Choosing N-representability conditions beyond P, Q and G: 6 electrons in 6 orbitals of crotonaldehyde with its C1–C2–C3–C4 dihedral at 150°

Crotonaldehyde (C₄H₆O, SMILES C/C=C/C=O, with its heavy atoms numbered from the left), turned about its C2–C3 bond so that the dihedral C1–C2–C3–C4 is 150° (from 180°). Bond lengths in Å: C2–C3 1.33; C3–C4 1.46; C4–O 1.21. We keep 6 electrons in 6 localized RHF/6-31G orbitals, and freeze the other 32. Filled in the mean field: 1 = σ(C3–C4), 2 = π(C4–O), 3 = π(C2–C3). Empty: 4 = π*(C2–C3), 5 = π*(C4–O), 6 = σ*(C3–C4).

H = Σ h_pq E_pq + ½ Σ (pq|rs)(E_pq E_rs − δ_qr E_ps), where E_pq = a_p†a_q + b_p†b_q, and a and b annihilate up and down electrons. Our bounds are for this finite model, defined by these rounded integrals, with h_pq = h_qp, (pq|rs) = (qp|rs) = (rs|pq) and all others zero. Repulsion integrals under 12 were replaced by their mean field. All energies are in millihartree.
h11 = −3012, h22 = −2218, h33 = −2056, h44 = −1680, h55 = −2007, h66 = −1947, h12 = −1, h13 = 27, h16 = 20, h23 = −143, h24 = −18, h25 = −158, h34 = 289, h35 = −60, h45 = 5, h46 = 45, h56 = 13
(11|11) = 722, (11|22) = 352, (11|33) = 396, (11|44) = 379, (11|55) = 448, (11|66) = 654, (22|22) = 569, (22|33) = 219, (22|44) = 206, (22|55) = 510, (22|66) = 363, (33|33) = 435, (33|44) = 449, (33|55) = 268, (33|66) = 392, (44|44) = 501, (44|55) = 248, (44|66) = 380, (55|55) = 544, (55|66) = 455, (66|66) = 643
(13|13) = 27, (14|14) = 20, (15|15) = 25, (16|16) = 152, (25|25) = 155, (34|34) = 130, (35|35) = 26, (36|36) = 15, (45|45) = 12, (46|46) = 17, (56|56) = 27
(11|23) = 32, (11|25) = 93, (11|34) = −110, (11|35) = 16, (11|45) = 28, (22|16) = −69, (22|23) = 17, (22|24) = 43, (22|25) = −100, (22|34) = −37, (22|35) = 50, (22|45) = −18, (33|16) = 65, (33|24) = −20, (33|25) = 44, (33|34) = −18, (33|35) = −41, (33|45) = 23, (44|16) = 77, (44|23) = −18, (44|24) = −28, (44|25) = 36, (44|34) = 21, (44|35) = −49, (44|45) = 18, (55|16) = −92, (55|23) = 30, (55|24) = 30, (55|34) = −50, (55|35) = 55, (66|23) = 27, (66|25) = 84, (66|34) = −106, (66|45) = 32
(12|15) = 16, (12|56) = −16, (13|14) = −22, (13|15) = 12, (13|36) = 13, (13|46) = −17, (13|56) = −17, (14|36) = −14, (14|46) = 17, (15|26) = −13, (15|56) = −23, (16|23) = −17, (16|25) = −30, (16|34) = −35, (16|35) = −44, (16|45) = 18, (23|25) = 19, (23|34) = −15, (24|25) = −20, (24|34) = −16, (25|45) = 18, (26|56) = 13, (34|45) = −29, (36|46) = −14

How cheaply can we bound the energy E of the lowest singlet to within 0.5? The variational 2-RDM (two-electron reduced density matrix) lower bound, or bootstrap, is a semidefinite program. Its unknowns are the one- and two-body moments (expectation values), and it minimizes ⟨H⟩ under conditions that the true state meets. The moments that it finds, the minimizer, need not be those of any state. They can be taken real, and averaged over spin rotations. We start with the sum rules ⟨N⟩ = 6, ⟨E_pq N⟩ = 6⟨E_pq⟩ and ⟨S²⟩ = 0, and with ⟨O†O⟩ ≥ 0 for every O that removes two electrons (the P condition), adds two (Q) or moves one (G). At each step we try further conditions, going on to larger ones, up to a limit, if none gains much. We shortlist them by their results, and from that list keep the cheapest that meets the target, or else the cheapest that gains at least two thirds as much as the best.

For orbital 1, say, α1 = a1†a1, β1 = b1†b1, α1′ = 1 − α1, n1 = E11, m1 = 2 − n1, S1 is its spin, and z1, s1 and d1 project on zero, single and double occupation. A configuration lists the number of electrons in each orbital. The upper bound comes from a trial state, here the lowest singlet eigenvector, at −9108.44. Its main configurations, with their weights rounded down, are 222000 91.1%, 220200 3.2%, 202020 3.2%, 022002 0.44%, 202110 0.32%, 211200 0.28%. Numbers are computed in floating point unless they are called proved. Proved bounds are rounded outwards. Unproved energies and gains can be off by 1 in their last digit, as we round them so that they add up. Working uses the printed numbers, an expectation value given without working uses the unrounded moments, and a 0 may be a small number rounded.

Step 1. P, Q and G give −9115.67, which leaves a gap of 7.23. We show a few of the moments, rounded, in units of 10⁻⁴. We mostly pick ones that differ a lot from the trial state's, or that a test below depends on.
moment | meaning | trial state | minimizer
z1 | σ(C3–C4) empty | 51 | 74
m1n5 | holes in σ(C3–C4) times electrons in π*(C4–O) | 54 | 176
m1n6 | holes in σ(C3–C4) times electrons in σ*(C3–C4) | 244 | 349
m2m3 | holes in π(C4–O) times holes in π(C2–C3) | 94 | 334
n4n5 | electrons in π*(C2–C3) times electrons in π*(C4–O) | 105 | 352
S1·S6 | spin correlation of σ(C3–C4) and σ*(C3–C4) | −22 | −39
E61E53 | electrons from σ(C3–C4) to σ*(C3–C4) and from π(C2–C3) to π*(C4–O) | 900 | 1349
Against the trial state, the minimizer changes the terms of H that move no electrons by +9.8. Among the others, it saves most on moving two electrons from σ(C3–C4) and π(C2–C3) to π*(C4–O) and σ*(C3–C4) (−4.0), then a pair from σ(C3–C4) to σ*(C3–C4) (−2.0), then two electrons from σ(C3–C4) and π(C4–O) to π*(C4–O) and σ*(C3–C4) (−1.7).
With K = n4 + n5 + n6 electrons excited, ⟨K(K − 1)⟩/⟨K⟩ would be 1 for double excitations alone. It is 1.06 in the trial state and 1.59 in the minimizer, whose excitations come in larger bunches.

To find the numbered tests, we scan thousands of simple inequalities at the minimizer, and pick a few that it breaks, favouring short ones with a large estimated gain.

Erdahl's T1 condition is ⟨O†O + OO†⟩ ≥ 0 for any sum O of products of three annihilators. The three-body terms cancel.
(1) This tests the amplitude for moving two electrons from σ(C3–C4) and π*(C4–O) to π(C4–O) and σ*(C3–C4) with the T1 operators u = a1b5a6, v = b1a5a6 and w = a2a6b6, writing (u,v) for ⟨u†v + vu†⟩.
(u,u) = ⟨α1β5α6 + α1′β5′α6′⟩ = ⟨α1′ − α1′β5 − α1′α6 + β5α6⟩ = 102 − 48 − 100 + 43 = −3, which is already impossible
(v,v) = ⟨β1α5α6 + β1′α5′α6′⟩ = ⟨β1′ − β1′α5 − β1′α6 + α5α6⟩ = 102 − 48 − 74 + 34 = 14
(w,w) = ⟨α2α6β6 + α2′α6′β6′⟩ = ⟨α2′ − α2′α6 − α2′β6 + α6β6⟩ = 450 − 37 − 48 + 74 = 439
(u,v) = ⟨−a1†b5†b1a5⟩ = 8
(u,w) = ⟨−a2†b6†b5a1⟩ = −83
(v,w) = ⟨a2†b6†b1a5⟩ = 11
For O = 5u − v + w, (O,O) = 25(−3) + 14 + 439 − 10(8) + 10(−83) − 2(11) = −554, which is impossible. The trial state gives 257. Mixing in 554/811 ≈ 68% of the trial state would repair it, so alone it can close at most that much of the gap.

T2 is like T1, but for products of a creator followed by two annihilators.
(2) This tests the amplitude for moving two electrons from σ(C3–C4) and π*(C4–O) to π(C4–O) and σ*(C3–C4) with the T2 operators u = b1†a1a6, v = b2†a1a5 and w = b3†a1a4.
(u,u) = ⟨α1β1′α6 + α1′β1α6′⟩ = ⟨α1′ − α1′β1′ − α1′α6 + β1′α6⟩ = 102 − 74 − 100 + 74 = 2
(v,v) = ⟨α1β2′α5 + α1′β2α5′⟩ = ⟨α1′ − α1′β2′ − α1′α5 + β2′α5⟩ = 102 − 53 − 40 + 395 = 404
(w,w) = ⟨α1β3′α4 + α1′β3α4′⟩ = ⟨α1′ − α1′β3′ − α1′α4 + β3′α4⟩ = 102 − 46 − 39 + 396 = 413
(u,v) = ⟨−a6†b2†b1a5⟩ = −83
(u,w) = ⟨−a6†b3†b1a4⟩ = −78
(v,w) = ⟨−a5†b3†b2a4⟩ = 132
For O = 8u + v + w, (O,O) = 64(2) + 404 + 413 + 16(−83) + 16(−78) + 2(132) = −1367, which is impossible. The trial state gives 292. So alone it can close at most 1367/1659 ≈ 82% of the gap.

T2′ extends T2 by letting each of its two squares add its own single annihilators, on any of the same orbitals, to O. Braces limit O to some orbitals. Three sets in braces give the orbitals for each of O's three factors. Doublet or quartet limits O to that spin. We can ask that a few orbitals have a positive reduced density matrix, with only the electron numbers and spins that the other orbitals can complete. Its higher moments are new unknowns, shared with any other condition on those orbitals.
A condition's cost is its number of Lagrange multipliers: one for an equation or inequality, and r(r + 1)/2 for each spin block with r rows, which makes 2034 for P, Q and G. Its least eigenvalue is that of its matrix at the current minimizer, in the moments' units, with a row for each distinct product of operators. Its gain is the rise in the bound when we add it and solve again. A density matrix has a row for each allowed state. Higher moments are chosen to make the least eigenvalue as large as possible, even where kept conditions share them.
To search for good orbitals for a type of condition, we estimate the gains of many choices, solve with up to three of the most promising, and list the best. Other candidates may just take the orbitals of a numbered test. In all we solve with 19 conditions, and list 9.
condition | cost | least eigenvalue | gain
(1) alone | 1 | – | 0.22
(2) alone | 1 | – | 0.69
(2) with any coefficients | 6 | −21 | 0.70
quartet T1 on {2,3,4,5} | 10 | −7.4 | 0.05
T1 on {6}{1,2}{5,6} | 24 | −26 | 0.34
T1 on {6}{1,3}{4,6} | 24 | −22 | 0.22
T2 on {2,5}†{1,6}{1,6} | 39 | −32 | 1.01
density matrix of {3,4,5} | 105 | −2.6 | 0.59
T2′ on {1,2,3}†{1}{6} | 111 | −13 | 0.08
We keep (2) alone, and the gap falls to 6.54.

Step 2.
moment | meaning | trial state | minimizer
d6 | σ*(C3–C4) doubly occupied | 49 | 81
m1n6 | holes in σ(C3–C4) times electrons in σ*(C3–C4) | 244 | 339
m2m3 | holes in π(C4–O) times holes in π(C2–C3) | 94 | 349
n4n5 | electrons in π*(C2–C3) times electrons in π*(C4–O) | 105 | 358
E61E53 | electrons from σ(C3–C4) to σ*(C3–C4) and from π(C2–C3) to π*(C4–O) | 900 | 1321
⟨K(K − 1)⟩/⟨K⟩ is 1.59, against 1.06 in the trial state.

(3) W = 2 S1·S6 + S5·S6 vanishes unless σ*(C3–C4) has an unpaired electron. If only orbital 1 has one too, W ≥ −3/2, and if only 5 has, W ≥ −¾. If both have, W is ¾ in the quartet and −¾ ± ½√3 in the doublets. So, rounding down, W ≥ −(13/8) s6.
⟨(13/8) s6 + 2 S1·S6 + S5·S6⟩ = (13/8)(37) + 2(−36) + (−12) ≈ −23.9, which is impossible. The trial state gives 30.

(4) X = α1′ + β1′ − α6 takes integer values, so X(X − 1) ≥ 0.
⟨½X(X − 1)⟩ = ⟨α6 + α1′β1′ − α1′α6 − β1′α6⟩ = 99 + 61 − 97 − 73 = −10, which is impossible. The trial state gives 3.9.

We solve with 19 conditions, and list 10.
condition | cost | least eigenvalue | gain
density matrix of {1,6} | 15 | −2.4 | 0.25
T2′ on {6}†{1}{6} | 22 | −5.8 | 0.05
T2 on {1,6}†{2}{2,5} | 24 | −4.2 | 0.01
(4) for every choice of orbitals | 30 | – | 0.25
T1 on {1,3}{1,3}{4,6} | 39 | −16 | 0.74
density matrix of {1,5,6} | 105 | −1.5 | 0.65
(3) for every choice of orbitals | 120 | – | 0.09
density matrices of {1,5,6} and {3,4,5} | 210 | −3.1 | 1.26
T1 on {2,3,4,5} | 220 | −55 | 1.97
T2′ on {2,5,6}†{6}{1,2} | 231 | −21 | 0.38
We keep T1 on {2,3,4,5}, and the gap falls to 4.57.

Step 3.
moment | meaning | trial state | minimizer
d6 | σ*(C3–C4) doubly occupied | 49 | 79
m1m2 | holes in σ(C3–C4) times holes in π(C4–O) | 24 | 185
m1n6 | holes in σ(C3–C4) times electrons in σ*(C3–C4) | 244 | 325
m2n6 | holes in π(C4–O) times electrons in σ*(C3–C4) | 24 | 172
E61E53 | electrons from σ(C3–C4) to σ*(C3–C4) and from π(C2–C3) to π*(C4–O) | 900 | 1171
⟨K(K − 1)⟩/⟨K⟩ is 1.43, against 1.06 in the trial state.

(5) This tests the amplitude for moving two electrons from σ(C3–C4) and π*(C4–O) to π(C4–O) and σ*(C3–C4) with the T2 operators u = b6†a1a6 and v = b5†a2a6.
(u,u) = ⟨α1α6β6′ + α1′α6′β6⟩ = ⟨α6 − α1′α6 + α1′β6 − α6β6⟩ = 92 − 90 + 73 − 79 = −4, which is already impossible
(v,v) = ⟨α2β5′α6 + α2′β5α6′⟩ = ⟨α6 + α2′β5 − α2′α6 − β5α6⟩ = 92 + 384 − 40 − 42 = 394
(u,v) = ⟨−a2†b6†b5a1⟩ = −72
For O = 7u + v, (O,O) = 49(−4) + 394 + 14(−72) = −810, which is impossible. The trial state gives 348.

(6) This tests the amplitude for moving a pair from σ(C3–C4) to π(C4–O) with the T1 operators u = a1b1a6, v = a2b2a6 and w = a3b3a6.
(u,u) = ⟨α1β1α6 + α1′β1′α6′⟩ = ⟨α6 + α1′β1′ − α1′α6 − β1′α6⟩ = 92 + 63 − 90 − 73 = −8, which is already impossible
(v,v) = ⟨α2β2α6 + α2′β2′α6′⟩ = ⟨α6 + α2′β2′ − α2′α6 − β2′α6⟩ = 92 + 388 − 40 − 46 = 394
(w,w) = ⟨α3β3α6 + α3′β3′α6′⟩ = ⟨α6 + α3′β3′ − α3′α6 − β3′α6⟩ = 92 + 380 − 35 − 42 = 395
(u,v) = ⟨a2†b2†b1a1⟩ = 43
(u,w) = ⟨a3†b3†b1a1⟩ = 39
(v,w) = ⟨a3†b3†b2a2⟩ = 61
For O = 14u − v − w, (O,O) = 196(−8) + 394 + 395 − 28(43) − 28(39) + 2(61) = −2953, which is impossible. The trial state gives 462.

We solve with 21 conditions, and list 10.
condition | cost | least eigenvalue | gain
T2 on {5,6}†{6}{1,2} | 46 | −16 | 0.30
T1 on {6}{1,3,5}{1,3,5} | 51 | −19 | 0.85
quartet T1 on {1,3,4,5,6} | 55 | −21 | 0.23
density matrices of {1,5,6} and {3,4,5} | 210 | −1.5 | 0.64
density matrices of {1,3,6} and {1,5,6} | 210 | −1.5 | 0.87
T1 on {1,3,4,6} | 220 | −26 | 0.92
T1 on {1,2,3,6} | 220 | −21 | 0.67
quartet T2 on {1,2,3,5,6}†{1,5,6}{4,5,6} | 465 | −24 | 0.99
T1 on {1,6}{1,3,4}{3,4,5,6} | 480 | −32 | 1.30
T2′ on {1,5,6} | 606 | −19 | 0.29
We keep the density matrices of {1,3,6} and {1,5,6}, and the gap falls to 3.70.

Step 4.
moment | meaning | trial state | minimizer
d6 | σ*(C3–C4) doubly occupied | 49 | 65
m1m2 | holes in σ(C3–C4) times holes in π(C4–O) | 24 | 165
m1n4 | holes in σ(C3–C4) times electrons in π*(C2–C3) | 31 | 177
E21E65 | electrons from σ(C3–C4) to π(C4–O) and from π*(C4–O) to σ*(C3–C4) | 173 | 239
E61E53 | electrons from σ(C3–C4) to σ*(C3–C4) and from π(C2–C3) to π*(C4–O) | 900 | 1123
Against the trial state, the minimizer changes the terms of H that move no electrons by +7.1. Among the others, it saves most on moving two electrons from σ(C3–C4) and π(C2–C3) to π*(C4–O) and σ*(C3–C4) (−2.0), then a pair from π(C2–C3) to π*(C2–C3) (−1.1), then two electrons from σ(C3–C4) and π(C4–O) to π*(C4–O) and σ*(C3–C4) (−0.8).
⟨K(K − 1)⟩/⟨K⟩ is 1.38, against 1.06 in the trial state.

(7) This tests the amplitude for moving two electrons from σ(C3–C4) and π*(C2–C3) to π(C2–C3) and σ*(C3–C4) with the T2 operators u = b6†a1a6, v = b4†a3a6, w = b4†a4a6 and x = b5†a2a6.
(u,u) = ⟨α1α6β6′ + α1′α6′β6⟩ = ⟨α6 − α1′α6 + α1′β6 − α6β6⟩ = 88 − 82 + 63 − 65 = 4
(v,v) = ⟨α3β4′α6 + α3′β4α6′⟩ = ⟨α6 + α3′β4 − α3′α6 − β4α6⟩ = 88 + 395 − 32 − 37 = 414
(w,w) = ⟨α4β4′α6 + α4′β4α6′⟩ = ⟨β4 − α4β4 + α4α6 − β4α6⟩ = 449 − 403 + 32 − 37 = 41
(x,x) = ⟨α2β5′α6 + α2′β5α6′⟩ = ⟨α6 + α2′β5 − α2′α6 − β5α6⟩ = 88 + 379 − 37 − 35 = 395
(u,v) = ⟨−a3†b6†b4a1⟩ = −64
(u,w) = ⟨−a4†b6†b4a1⟩ = −2
(u,x) = ⟨−a2†b6†b5a1⟩ = −63
(v,w) = ⟨−a4†a3β4 + a4†a3α6⟩ = −(−52) + (−1) = 51
(v,x) = ⟨−a3†b5†b4a2⟩ = 96
(w,x) = ⟨−a4†b5†b4a2⟩ = 14
For O = 9u + v − w + x, (O,O) = 81(4) + 414 + 41 + 395 + 18(−64) − 18(−2) + 18(−63) − 2(51) + 2(96) − 2(14) = −1014, which is impossible. The trial state gives 299. So alone it can close at most 1014/1313 ≈ 77% of the gap.

We solve with 22 conditions, and list 11.
condition | cost | least eigenvalue | gain
(7) alone | 1 | – | 0.34
(7) with any coefficients | 10 | −12 | 0.35
density matrix of {1,4,6} | 105 | −0.37 | 0.17
quartet T1 | 210 | −25 | 0.50
density matrices of {1,2,3}, {1,4,5} and {1,4,6} | 315 | −2.1 | 0.25
density matrices of {1,2,3}, {1,4,5}, {1,4,6} and {4,5,6} | 420 | −2.1 | 0.27
T2′ on {4,5,6}†{6}{1,2,3} | 510 | −14 | 0.41
T1 on {4,6}{1,2,3}{1,4,5,6} | 686 | −27 | 0.96
density matrix of {1,3,4,6} | 860 | −0.85 | 0.77
T1 on {1,3,4,5,6} | 875 | −27 | 1.12
T2′ on {1,2,3,4,5,6}†{1,6}{5,6} | 1656 | −25 | 0.65
We keep T1 on {4,6}{1,2,3}{1,4,5,6}, and the gap falls to 2.74.

Step 5.
moment | meaning | trial state | minimizer
d6 | σ*(C3–C4) doubly occupied | 49 | 56
m1m2 | holes in σ(C3–C4) times holes in π(C4–O) | 24 | 155
m2n6 | holes in π(C4–O) times electrons in σ*(C3–C4) | 24 | 151
S1·S6 | spin correlation of σ(C3–C4) and σ*(C3–C4) | −22 | −29
E61E53 | electrons from σ(C3–C4) to σ*(C3–C4) and from π(C2–C3) to π*(C4–O) | 900 | 1104
⟨K(K − 1)⟩/⟨K⟩ is 1.39, against 1.06 in the trial state.

(8) This tests the amplitude for moving two electrons from σ(C3–C4) and π*(C4–O) to π(C4–O) and σ*(C3–C4) with the T2 operators u = b6†a1a6, v = b4†a3a6, w = b5†a2a6 and x = b6†a1a4.
(u,u) = ⟨α1α6β6′ + α1′α6′β6⟩ = ⟨α6 − α1′α6 + α1′β6 − α6β6⟩ = 7
(v,v) = ⟨α3β4′α6 + α3′β4α6′⟩ = ⟨α6 + α3′β4 − α3′α6 − β4α6⟩ = 409
(w,w) = ⟨α2β5′α6 + α2′β5α6′⟩ = ⟨α6 + α2′β5 − α2′α6 − β5α6⟩ = 386
(x,x) = ⟨α1α4β6′ + α1′α4′β6⟩ = ⟨α4 − α1′α4 + α1′β6 − α4β6⟩ = 423
(u,v) = ⟨−a3†b6†b4a1⟩ = −50
(u,w) = ⟨−a2†b6†b5a1⟩ = −53
(u,x) = ⟨a6†a4 − a6†a4α1′ − a6†a4β6⟩ = −27
(v,w) = ⟨−a3†b5†b4a2⟩ = 94
(v,x) = 0
(w,x) = 0
For O = 19u + 2v + 2w + x, (O,O) = 361(7) + 4(409) + 4(386) + 423 + 76(−50) + 76(−53) + 38(−27) + 8(94) + 4(0) + 4(0) = −1972, which is impossible. The trial state gives 1145. So alone it can close at most 1972/3117 ≈ 63% of the gap.

Three-positivity is ⟨O†O⟩ ≥ 0 for every O with terms of degree one and three, with the three-body moments as new unknowns.
We solve with 17 conditions, and list 11.
condition | cost | least eigenvalue | gain
(8) alone | 1 | – | 0.13
quartet T1 | 210 | −9.1 | 0.12
density matrices of {1,2,3}, {2,3,4}, {2,3,5} and {2,5,6} | 420 | −0.80 | 0.09
T2 on {1,6}†{2,3,5}{2,4,5} | 484 | −19 | 0.24
T2 on {4,5,6}†{4,6}{1,2,3} | 837 | −6.3 | 0.16
three-positivity on {2,5,6} | 1094 | −3.3 | 0.05
density matrices of {1,2,5,6} and {1,3,4,6} | 1720 | −0.56 | 1.03
T2′ on {1,2,3,6}†{1,6}{4,5,6} | 1806 | −6.8 | 0.25
quartet T2 on {1,2,5,6}†{1,3,4,5,6}{2,3,4,5,6} | 1830 | −19 | 0.52
all of T1 | 2695 | −31 | 1.66
T2 on {1,2,3,4,5,6}†{1,2,5}{2,5,6} | 4236 | −20 | 0.28
We keep all of T1, and the gap falls to 1.08.

Step 6.
moment | meaning | trial state | minimizer
m2m3 | holes in π(C4–O) times holes in π(C2–C3) | 94 | 151
m3n5 | holes in π(C2–C3) times electrons in π*(C4–O) | 118 | 180
n4n5 | electrons in π*(C2–C3) times electrons in π*(C4–O) | 105 | 174
E52² | a pair from π(C4–O) to π*(C4–O) | −3584 | −3623
E61E53 | electrons from σ(C3–C4) to σ*(C3–C4) and from π(C2–C3) to π*(C4–O) | 900 | 992

We solve with 10 conditions, and list 6.
condition | cost | least eigenvalue | gain
density matrix of {2,3,4,5} | 860 | −0.21 | 0.17
three-positivity on {1,2,3} | 1094 | 3.2 | 0.00
density matrices of {1,3,4,6} and {2,3,4,5} | 1720 | −0.21 | 0.20
T2′ on {1,3,4,5,6}†{1,6}{1,3,4,5,6} | 4725 | −3.5 | 0.05
T2 on {3,4,5,6}†{2,3,4,5,6}{1,2,3,4,5,6} | 11700 | −7.2 | 0.10
all of T2′ | 30201 | −28 | 0.95
We keep all of T2′, and the gap falls to 0.13.

These six additions cost 34013, and meet the target. Leaving out each addition in turn would lose 0.00, 0.00, 0.00, 0.00, 0.00 and 0.95. So all of T1, the costliest that the target can spare, could now be dropped, which would save 2695 and leave a gap of 0.13. For comparison, P, Q and G would leave 1.08 with all of T1 at a cost of 2695.

For the conditions that we kept, the Lagrange multipliers write H as a constant plus terms with nonnegative expectation values (a sum-of-squares certificate, too long to print). Rounding them and the trial state, checking in exact arithmetic and rounding the result outwards proves −9108.57 ≤ E ≤ −9108.43.
Evaluating the certificate in the trial state shows where the remaining gap is, rounded so as to add up: 0.01 in Q, 0.03 in G, 0.01 in all of T1 and 0.08 in all of T2′. The other conditions have under 0.01 each.